Slicing a valley into transverse oscillators

(a) A particle in two dimensions has H = −∇² + V with V = x⁴ + (x² + 3)²(y − x²/2)² (ħ²/2m = 1). E₀ is its lowest energy. Bound E₀ from below by solving for y at fixed x, and from above by a trial state.
(b) As in (a), with V = x⁴ + (2x² + 3)²(y − x²/2)².
(c) As in (a), with V = x⁴ + (3x² + 3)²(y − x²/2)².

Bounds are rounded outwards (lower ones down, upper ones up). Gaps and percentages come from the rounded numbers as printed.

(a) At fixed x the y oscillator has energy at least x² + 3. So E₀ is at least the lowest level of a particle on the line, for which now V = x⁴ + x² + 3. Its ground state is even, so work on x > 0. For real W(x), integrating ‖ψ′ + Wψ‖² by parts gives H = A†A + U, with A = d/dx + W and U = V + W′ − W² (W(0) = 0 leaves no boundary term). As A†A ≥ 0, E₀ ≥ inf U, and a number lies under U if the difference can be written with no negative term.

With W = ax, U = x⁴ + (1 − a²)x² + a + 3, and inf U is largest near a = 1.33. For W = 4x/3,
  W′ = 4/3 and W² = 16x²/9
  U = x⁴ − 7x²/9 + 13/3
  U − 25/6 = x⁴ − 7x²/9 + 1/6 = (x² − 7/18)² + 5/324 ≥ 0
so E₀ ≥ 25/6 > 4.166.

With W = bx² + ax, U = (1 − b²)x⁴ − 2abx³ + (1 − a²)x² + 2bx + a + 3, and inf U is largest near a = 1.31 and b = 0.267. For W = x²/6 + 4x/3,
  W′ = x/3 + 4/3 and W² = x⁴/36 + 4x³/9 + 16x²/9
  U = 35x⁴/36 − 4x³/9 − 7x²/9 + x/3 + 13/3
  U − 17/4 = 35x⁴/36 − 4x³/9 − 7x²/9 + x/3 + 1/12 = (x − 3/4)²(35x²/36 + 80x/81 + 4/27) + 17x³/648 + 5x²/576 ≥ 0
so E₀ ≥ 17/4 = 4.25.

Upper bound, in the plane. Under ψ², let x and y − κx²/2 be independent Gaussians with variances α and β, and means 0. The Gaussian has ⟨H⟩ = 1/(4α) + 1/(4β) + ακ²/(4β) + 3α² + β(3α² + 6α + 9) + (1 − κ)²(105α⁴/4 + 45α³/2 + 27α²/4), and α = 1/4, β = 1/6 and κ = 2/3 give E₀ ≤ 1 + 3/2 + 1/6 + 3/16 + 57/32 + 299/3072 = 14539/3072 < 4.733.

So 4.250 ≤ E₀ ≤ 4.733, a gap of 10% of the zero-point energy. Numerically (uncertified) E₀ ≈ 4.6593. On the same scale the lower bounds 4.166 and 4.250 miss it by 11% and 8.8%, and the upper by 1.6%. The problem on the line has its level near 4.3924, so slicing causes 65% of the best lower bound's miss.

(b) At fixed x the y oscillator has energy at least 2x² + 3. So E₀ is at least the lowest level of a particle on the line, for which now V = x⁴ + 2x² + 3.

With W = ax, U = x⁴ + (2 − a²)x² + a + 3, and inf U is largest near a = 1.62. For W = 3x/2,
  W′ = 3/2 and W² = 9x²/4
  U = x⁴ − x²/4 + 9/2
  U − 287/64 = x⁴ − x²/4 + 1/64 = (x² − 1/8)² ≥ 0
so E₀ ≥ 287/64 > 4.48.

With W = bx² + ax, U = (1 − b²)x⁴ − 2abx³ + (2 − a²)x² + 2bx + a + 3, and inf U is largest near a = 1.61 and b = 0.213. For W = x²/5 + 8x/5,
  W′ = 2x/5 + 8/5 and W² = x⁴/25 + 16x³/25 + 64x²/25
  U = 24x⁴/25 − 16x³/25 − 14x²/25 + 2x/5 + 23/5
  U − 23/5 = 24x⁴/25 − 16x³/25 − 14x²/25 + 2x/5 = x(x − 2/3)²(24x/25 + 71/150) + (1/6)x(x − 16/15)² ≥ 0
so E₀ ≥ 23/5 = 4.6.

Upper bound, in the plane. The Gaussian has ⟨H⟩ = 1/(4α) + 1/(4β) + ακ²/(4β) + 3α² + β(12α² + 12α + 9) + (1 − κ)²(105α⁴ + 45α³ + 27α²/4), and α = 1/5, β = 3/20 and κ = 7/10 give E₀ ≤ 5/4 + 5/3 + 49/300 + 3/25 + 891/500 + 3591/50000 < 5.06.

So 4.60 ≤ E₀ ≤ 5.06, a gap of 9.3% of the zero-point energy. Numerically (uncertified) E₀ ≈ 4.966. On the same scale the lower bounds 4.48 and 4.60 miss it by 9.8% and 7.4%, and the upper by 1.9%. The problem on the line has its level near 4.678, so slicing causes 79% of the best lower bound's miss.

(c) At fixed x the y oscillator has energy at least 3x² + 3. So E₀ is at least the lowest level of a particle on the line, for which now V = x⁴ + 3x² + 3.

With W = ax, U = x⁴ + (3 − a²)x² + a + 3, and inf U is largest near a = 1.88. For W = 2x,
  W′ = 2 and W² = 4x²
  U = x⁴ − x² + 5
  U − 19/4 = x⁴ − x² + 1/4 = (x² − 1/2)² ≥ 0
so E₀ ≥ 19/4 = 4.75.

With W = bx² + ax, U = (1 − b²)x⁴ − 2abx³ + (3 − a²)x² + 2bx + a + 3, and inf U is largest near a = 1.87 and b = 0.177. For W = x²/6 + 11x/6,
  W′ = x/3 + 11/6 and W² = x⁴/36 + 11x³/18 + 121x²/36
  U = 35x⁴/36 − 11x³/18 − 13x²/36 + x/3 + 29/6
  U − 29/6 = 35x⁴/36 − 11x³/18 − 13x²/36 + x/3 = x(x − 2/3)²(35x/36 + 37/54) + 13x²/108 + 7x/243 ≥ 0
so E₀ ≥ 29/6 > 4.83.

Upper bound, in the plane. The Gaussian has ⟨H⟩ = 1/(4α) + 1/(4β) + ακ²/(4β) + 3α² + β(27α² + 18α + 9) + (1 − κ)²(945α⁴/4 + 135α³/2 + 27α²/4), and α = 1/5, β = 3/20 and κ = 4/5 give E₀ ≤ 5/4 + 5/3 + 16/75 + 3/25 + 513/250 + 297/6250 = 66869/12500 < 5.35.

So 4.83 ≤ E₀ ≤ 5.35, a gap of 9.9% of the zero-point energy. Numerically (uncertified) E₀ ≈ 5.234. On the same scale the lower bounds 4.75 and 4.83 miss it by 9.2% and 7.7%, and the upper by 2.2%. The problem on the line has its level near 4.931, so slicing causes 75% of the best lower bound's miss.